Ising model on the bcc lattice, with J₁, J₂, J₃, J₄, J₅ and J₆

The infinite bcc lattice consists of the integer points (x, y, z) with all three coordinates even or all odd, with metric R² = x² + y² + z². Each site has a spin σ = ±1, and H = Σ J σᵢσⱼ, counting each pair once, with couplings labelled by symmetry class.

class | R² | example | pairs per site
1 | 3 | (0,0,0) to (1,1,1) | 4
2 | 4 | (0,0,0) to (2,0,0) | 3
3 | 8 | (0,0,0) to (2,2,0) | 6
4 | 11 | (0,0,0) to (3,1,1) | 12
5 | 12 | (0,0,0) to (2,2,2) | 4
6 | 16 | (0,0,0) to (4,0,0) | 3

Bound the ground-state energy per site, E₀, for (J₁, J₂, J₃, J₄, J₅, J₆) = (−4, −2, 1, 1, 1, −1), (4, 3, 2, 1, 2, −2) and (20, −18, 13, −13, 11, 5).

With spatial averages C = ⟨σᵢσⱼ⟩, the energy per site is E = 4J₁C₁ + 3J₂C₂ + 6J₃C₃ + 12J₄C₄ + 4J₅C₅ + 3J₆C₆. An inequality that holds in every state of a small cluster can be averaged over all the cluster's symmetry images. That makes it a linear constraint on these moments in any configuration, periodic or not. Below, a, b, c, … are the values on a cluster's sites, in order, and brackets give the classes of their pairs. Each step adds a constraint that the last optimum violates, and minimizes E again. The steps were picked from a wider search, with the final certificate known.

For (−4, −2, 1, 1, 1, −1), E = −16C₁ − 6C₂ + 6C₃ + 12C₄ + 4C₅ − 3C₆. Term by term, E ≥ −47 at the moments (C₁, C₂, C₃, C₄, C₅, C₆) = (1, 1, −1, −1, −1, 1).
On the triangle a (−2,0,0), b (0,0,0), c (1,1,1) [bc in class 1; ab in 2; ac in 4], ⟨(a−b+c)²⟩ = 3 − 2C₁ − 2C₂ + 2C₄ ≥ 1, as the sum is odd, so L₁ = 1 − C₁ − C₂ + C₄ ≥ 0. It was −2 at the last optimum; now linear programming gives E ≥ −35 at (1, −1, −1, −1, −1, 1).
On the triangle a (0,0,0), b (2,2,0), c (1,1,1) [ac, bc in 1; ab in 3], (a+b−c)² ≥ 1 gives L₂ = 1 − 2C₁ + C₃ ≥ 0. It was −2; now E ≥ −25 at (0, 0, −1, −1, −1, 1).
On (1,3,−1), (0,0,0), (3,1,1) [ab, bc in 4; ac in 5], (a+b+c)² ≥ 1 gives L₃ = 1 + 2C₄ + C₅ ≥ 0. It was −2; now E ≥ −19 at (0, 1, −1, 0, −1, 1).
On (0,0,0), (2,0,0), (0,2,0) [ab, ac in 2; bc in 3], (b+c−a)² ≥ 1 gives L₄ = 1 − 2C₂ + C₃ ≥ 0. It was −2; now E ≥ −18 at (1/2, 1/2, 0, 0, −1, 1).
On (0,0,0), (4,0,0), (1,1,1) [ac in 1; bc in 4; ab in 6], (b+c−a)² ≥ 1 gives L₅ = 1 − C₁ + C₄ − C₆ ≥ 0. It was −1/2; now E ≥ −33/2 at (1/2, 1/2, 0, 0, −1, 1/2).
On (0,0,0), (1,1,1), (2,2,2) [ab, bc in 1; ac in 5], (a−b+c)² ≥ 1 gives L₆ = 1 − 2C₁ + C₅ ≥ 0. It was −1; now E ≥ −47/3 at (1/3, 1/3, −1/3, −1/3, −1/3, 1/3).
On a (1,−1,−1), b (−2,0,0), c (0,0,0), d (2,0,0), e (1,1,1) [ac, ad, ce, de in 1; bc, cd in 2; ae in 3; ab, be in 4; bd in 6], ⟨(a+b−c−d+e)²⟩ = 5 − 8C₁ + 2C₃ + 4C₄ − 2C₆ ≥ 1, so L₇ = 2 − 4C₁ + C₃ + 2C₄ − C₆ ≥ 0. It was −2/3; now E ≥ −41/3 at (1/3, 1/3, −1/3, −1/3, −1/3, −1/3).
On a (0,0,−2), b (0,−2,0), c (−2,0,0), d (0,0,0), e (1,1,1) [de in 1; ad, bd, cd in 2; ab, ac, bc in 3; ae, be, ce in 4], ⟨(a+b+c−d+e)²⟩ = 5 − 2C₁ − 6C₂ + 6C₃ + 6C₄ ≥ 1, so L₈ = 2 − C₁ − 3C₂ + 3C₃ + 3C₄ ≥ 0. It was −4/3; now E ≥ −89/7 at (2/7, 3/7, 1/7, −2/7, −3/7, 3/7).
On a (1,1,−1), b (−2,0,0), c (0,0,0), d (1,−1,1), e (0,2,2) [ac, cd in 1; bc in 2; ad, ce in 3; ab, ae, bd, de in 4; be in 5], ⟨(a+b−c+d+e)²⟩ = 5 − 4C₁ − 2C₂ + 8C₄ + 2C₅ ≥ 1, so L₉ = 2 − 2C₁ − C₂ + 4C₄ + C₅ ≥ 0. It was −4/7; now E ≥ −37/3 at (1/3, 5/9, 1/9, −1/9, −1/3, 5/9).
The certificate is E + 37/3 = (1/3)L₁ + 2L₅ + (10/3)L₆ + L₇ + (5/3)L₈ + (2/3)L₉, in which no term is negative. From above, a search of periodic cells suggests σ = −1 only where z ≡ 0, 1, 2 mod 6 (6-site cell). Per cell 8 of 24, 4 of 18, 16 of 36, 40 of 72, 16 of 24 and 4 of 18 pairs are antiparallel, which matches the optimum, so E₀ = −37/3.
Relative to the ordering energy (a uniformly random configuration’s energy minus this one’s), 37/3, the gap went 281%, 184%, 103%, 54%, 46%, 34%, 27%, 11%, 3.1%, 0, and dropping one constraint reopens it to 4.8% (L₅), 16% (L₆), 5.4% (L₇), 8.6% (L₈) or 3.1% (L₉). Dropping just L₁ costs nothing. For general couplings the multipliers are (J₆ − 4J₁ − 8J₂ − 14J₃ − 8J₄ − 8J₅)/3 on L₁, J₁ − J₂ − J₃ − J₄ + 2J₅ − 4J₆ on L₅, (J₃ + 10J₅ − J₁ − 2J₂ − 11J₄ − 2J₆)/3 on L₆, J₂ + J₃ + J₄ + J₆ − J₁ − 2J₅ on L₇, (J₁ − J₂ + 5J₃ − J₄ + 2J₅ − J₆)/3 on L₈ and (J₁ + 2J₂ − J₃ + 11J₄ + 2J₅ + 2J₆)/3 on L₉. Varying J₆ alone, the proof holds for −2 ≤ J₆ ≤ −1/2. Below −2 the structure is beaten by σ = −1 only where z ≡ 0, 1 mod 4 (4-site cell, B11 order), with moments (0, 1/3, −1/3, 0, −1, 1). Above −1/2 it is beaten by σ = −1 only where x − z ≡ 0, 2 mod 8 (4-site cell), with moments (1/2, 1/3, 0, −1/6, 0, −1/3).

For (4, 3, 2, 1, 2, −2), E = 16C₁ + 9C₂ + 12C₃ + 12C₄ + 8C₅ − 6C₆. With L₁ to L₉, E ≥ −51 at (−1, −1, −1, 0, −1, 1).
On (0,0,0), (2,2,0), (0,0,2) [ac in 2; ab in 3; bc in 5], (a+b+c)² ≥ 1 gives L₁₀ = 1 + C₂ + C₃ + C₅ ≥ 0. It was −2; now E ≥ −47 at (−1, −1, −1, −1, 1, 1).
On (2,0,0), (0,2,0), (0,0,2) [all pairs in class 3], (a+b+c)² ≥ 1 gives L₁₁ = 1 + 3C₃ ≥ 0. It was −2; now E ≥ −121/3 at (−1, −1, −1/3, −2/3, 1/3, 1).
On (0,0,0), (2,0,0), (1,1,1) [ac, bc in 1; ab in 2], (a+b+c)² ≥ 1 gives L₁₂ = 1 + 2C₁ + C₂ ≥ 0. It was −2; now E ≥ −77/3 at (−2/3, 1/3, −1/3, 0, −1, 1).
On the sites of L₅, (a−b+c)² ≥ 1 gives L₁₃ = 1 + C₁ − C₄ − C₆ ≥ 0. It was −2/3; now E ≥ −25 at (−1/3, −1/3, −1/3, −1/3, −1/3, 1).
On a (1,1,−1), b (0,0,0), c (2,2,0), d (1,−1,1), e (−1,1,1), f (2,0,2), g (0,2,2) [ab, ac, bd, be, df, eg in 1; ad, ae, bc, bf, bg, cf, cg, de, fg in 3; af, ag, cd, ce, dg, ef in 4], ⟨(a+b+c+d+e+f+g)²⟩ = 7 + 12C₁ + 18C₃ + 12C₄ ≥ 1, so L₁₄ = 1 + 2C₁ + 3C₃ + 2C₄ ≥ 0. It was −4/3; now E ≥ −43/2 at (−1/4, −1/2, 0, −1/4, −1/2, 1).
On a (0,0,0), b (0,2,0), c (2,2,0), d (1,1,1), e (0,0,2), f (2,0,2), g (2,2,2) [ad, bd, cd, de, df, dg in 1; ab, ae, bc, cg, ef, fg in 2; ac, af, be, bg, cf, eg in 3; ag, bf, ce in 5], ⟨(a+b+c+d+e+f+g)²⟩ = 7 + 12C₁ + 12C₂ + 12C₃ + 6C₅ ≥ 1, so L₁₅ = 1 + 2C₁ + 2C₂ + 2C₃ + C₅ ≥ 0. It was −1; now E ≥ −91/5 at (−2/5, −1/5, 1/5, −2/5, −1/5, 1).
On a (1,−1,−1), b (0,2,0), c (2,2,0), d (−1,1,1), e (1,1,1), f (3,1,1), g (0,0,2), k (2,0,2) [bd, be, ce, cf, dg, eg, ek, fk in 1; bc, de, ef, gk in 2; ae, bg, ck in 3; ab, ac, ag, ak, bf, cd, dk, fg in 4; ad, af, bk, cg in 5; df in 6], ⟨(2a+2b+2c+d+e+f+2g+2k)²⟩ = 23 + 32C₁ + 20C₂ + 20C₃ + 48C₄ + 24C₅ + 2C₆ ≥ 1, so L₁₆ = 11 + 16C₁ + 10C₂ + 10C₃ + 24C₄ + 12C₅ + C₆ ≥ 0. It was −32/5; now E ≥ −15 at (−14/47, −19/47, 3/47, −14/47, 13/47, 1).
The certificate is E + 15 = 2L₁₃ + L₁₄ + 2L₁₅ + (1/2)L₁₆ + (9/2)(1 − C₆). Take σ = −1 only where z ≡ 0, 1 mod 4 (4-site cell, B11 order). Per cell 8 of 16, 4 of 12, 16 of 24, 24 of 48, 16 of 16 and 0 of 12 pairs are antiparallel, and the moments are (0, 1/3, −1/3, 0, −1, 1), so E₀ = −15.
Relative to the ordering energy, 15, the gap went 240%, 213%, 169%, 71%, 67%, 43%, 21%, 0, and dropping one constraint reopens it to 12% (L₁₃), 11% (L₁₄), 17% (L₁₅) or 21% (L₁₆). The simpler choice of σ = −1 only where x ≡ 0 mod 2 (2-site cell, B2 order) has moments (−1, 1, 1, −1, 1, 1), so the certificate's nonzero terms are L₁₅ = 4 and L₁₆ = 4, and it lies 2·4 + (1/2)·4 = 10 above the lower bound.

For (20, −18, 13, −13, 11, 5), E = 80C₁ − 54C₂ + 78C₃ − 156C₄ + 44C₅ + 15C₆. With L₁ to L₁₆, E ≥ −1479/5 at (−4/5, 3/5, 1/5, 1, −1, −1).
On the sites of L₉, ⟨(a−b+c+d−e)²⟩ = 5 + 4C₁ − 2C₂ − 8C₄ + 2C₅ ≥ 1, so L₁₇ = 2 + 2C₁ − C₂ − 4C₄ + C₅ ≥ 0. It was −26/5; now E ≥ −129 at (0, 1/3, −1/3, 1/6, −1, −1).
On the centred octahedron a (0,0,−2), b (0,−2,0), c (−2,0,0), d (0,0,0), e (2,0,0), f (0,2,0), g (0,0,2) [ad, bd, cd, de, df, dg in 2; ab, ac, ae, af, bc, be, bg, cf, cg, ef, eg, fg in 3; ag, bf, ce in 6], ⟨(a+b+c−d+e+f+g)²⟩ = 7 − 12C₂ + 24C₃ + 6C₆ ≥ 1, so L₁₈ = 1 − 2C₂ + 4C₃ + C₆ ≥ 0. It was −2; now E ≥ −320/3 at (1/3, −2/3, −1/3, 11/12, 1/3, −1).
On a (1,−1,−1), b (−1,1,−1), c (0,0,0), d (2,0,0), e (0,2,0), f (2,2,0), g (−1,−1,1), k (1,1,1), l (0,0,2), m (2,0,2), o (0,2,2), p (2,2,2), add these lines, whose means follow the arrows:
  3(ac + bc + cg) + ck + dk + ek + fk + kl + km + ko + kp − (ad + be + gl) → 14C₁
  df + dm + ef + eo + lm + lo − (cd + ce + cl) → 3C₂
  2(ab + ag + bg) + de + dl + el + fm + fo + mo − (cf + cm + co) → 9C₃
  −(ae + af + al + am + bd + bf + bl + bo + dg + eg + gm + go) → −12C₄
  2cp + do + em + fl → 5C₅
  ap + bp + gp − (ao + bm + fg) → 0, in a further class 7, with R² = 19
Over 2¹² states the least sum is −9, so L₁₉ = 9 + 14C₁ + 3C₂ + 9C₃ − 12C₄ + 5C₅ ≥ 0. It was −2/3; now E ≥ −1164/11 at (4/11, −6/11, −3/11, 35/44, −1/11, −1).
On a (1,1,−1), b (0,0,0), c (2,0,0), d (0,2,0), e (2,2,0), f (−1,−1,1), g (1,1,1), k (3,3,1), l (0,0,2), m (2,0,2), o (0,2,2), p (2,2,2), r (1,1,3), add:
  2(bg + eg + gl + gp) + bf + cg + dg + ek + fl + gm + go + kp − (ac + ad + mr + or) → 12C₁
  bl + cm + do + ep − (ag + gr) → 2C₂
  be + cd + lp + mo → 4C₃
  −(am + ao + cf + ck + cr + df + dk + dr + fm + fo + km + ko) → −12C₄
  af + ak + bp + co + dm + el + fr + kr → 8C₅
  ar → C₆
Over 2¹³ states the least sum is −9, so L₂₀ = 9 + 12C₁ + 2C₂ + 4C₃ − 12C₄ + 8C₅ + C₆ ≥ 0. It was −1/11; now E ≥ −9627/91 at (33/91, −50/91, −25/91, 73/91, −6/91, −1).
On a cluster of 18 sites, optimized weights (not listed), checked on all 2¹⁸ states, give L₂₁ = 23 + 16C₁ − 6C₂ + 30C₃ − 42C₄ + 12C₅ + 3C₆ ≥ 0. It was −1240/91; now E ≥ −115035/1219 at (−353/1219, 480/1219, −249/1219, 129/1219, −32/53, 737/1219).
On a (0,0,−2), b (−1,−1,−1), c (1,−1,−1), d (−1,1,−1), e (1,1,−1), f (0,−2,0), g (−2,0,0), k (0,0,0), l (2,0,0), m (0,2,0), o (2,2,0), p (−1,−1,1), r (1,−1,1), s (−1,1,1), t (1,1,1), u (0,0,2), v (2,0,2), w (0,2,2), add:
  3(ot + tv + tw) + 2(ck + dk + ek + kp + kr + ks + kt) + bk → 24C₁
  −(et + rt + st) − 2(ak + fk + gk + kl + km + ku) → −15C₂
  2(cd + cp + dp + ov + ow + vw) + af + ag + al + am + er + es + fg + fl + fu + gm + gu + lm + lu + mu + rs − (ko + kv + kw) → 24C₃
  −(ar + as + cm + cu + dl + du + ef + eg + fs + gr + lp + mp) − 2(co + cv + do + dw + ev + ew + or + os + pv + pw + rw + sv) → −36C₄
  2bt + ao + cs + dr + ep + fv + gw + lw + mv + ou → 11C₅
  au + fm + gl → 3C₆
  bo + bv + bw − (cw + dv + op) → 0, in class 7
Over 2¹⁸ states the least sum is −25, so L₂₂ = 25 + 24C₁ − 15C₂ + 24C₃ − 36C₄ + 11C₅ + 3C₆ ≥ 0. It was −74/53; now E ≥ −23871/253 at (−157/506, 105/506, −95/759, 54/253, −7/22, −64/759).
The certificate is E + 23871/253 = (6903/253)L₁₇ + (5979/506)L₁₈ + (76/253)L₁₉ + (315/506)L₂₀ + (213/253)L₂₁ + (3/253)L₂₂. Take σ = −1 only where 3x − z ≡ 0, 2 mod 8 (4-site cell). Per cell 12 of 16, 4 of 12, 12 of 24, 20 of 48, 8 of 16 and 8 of 12 pairs are antiparallel, and the moments are (−1/2, 1/3, 0, 1/6, 0, −1/3), so −23871/253 ≤ E₀ ≤ −89. The gap, (76/253)·1 + (315/506)·(4/3) + (213/253)·5 + (3/253)·1 = 1354/253, comes from L₁₉ = 1, L₂₀ = 4/3, L₂₁ = 5 and L₂₂ = 1. The search did not close it.
Relative to the ordering energy, 89, the gap went 232%, 45%, 20%, 19%, 19%, 6.0%, 6.0%, and dropping one constraint widens it to 49% (L₁₇), 17% (L₁₈), 6.5% (L₁₉), 7.9% (L₂₀) or 19% (L₂₁). Dropping another loses only 0.019% (L₂₂) of that energy. The simpler choice of σ = +1 everywhere has moments (1, 1, 1, 1, 1, 1), so the certificate's nonzero terms are L₁₈ = 4, L₁₉ = 28, L₂₀ = 24, L₂₁ = 36 and L₂₂ = 36, and it lies (5979/506)·4 + (76/253)·28 + (315/506)·24 + (213/253)·36 + (3/253)·36 = 25642/253 above the lower bound.

The searches whose results were kept took 4 s.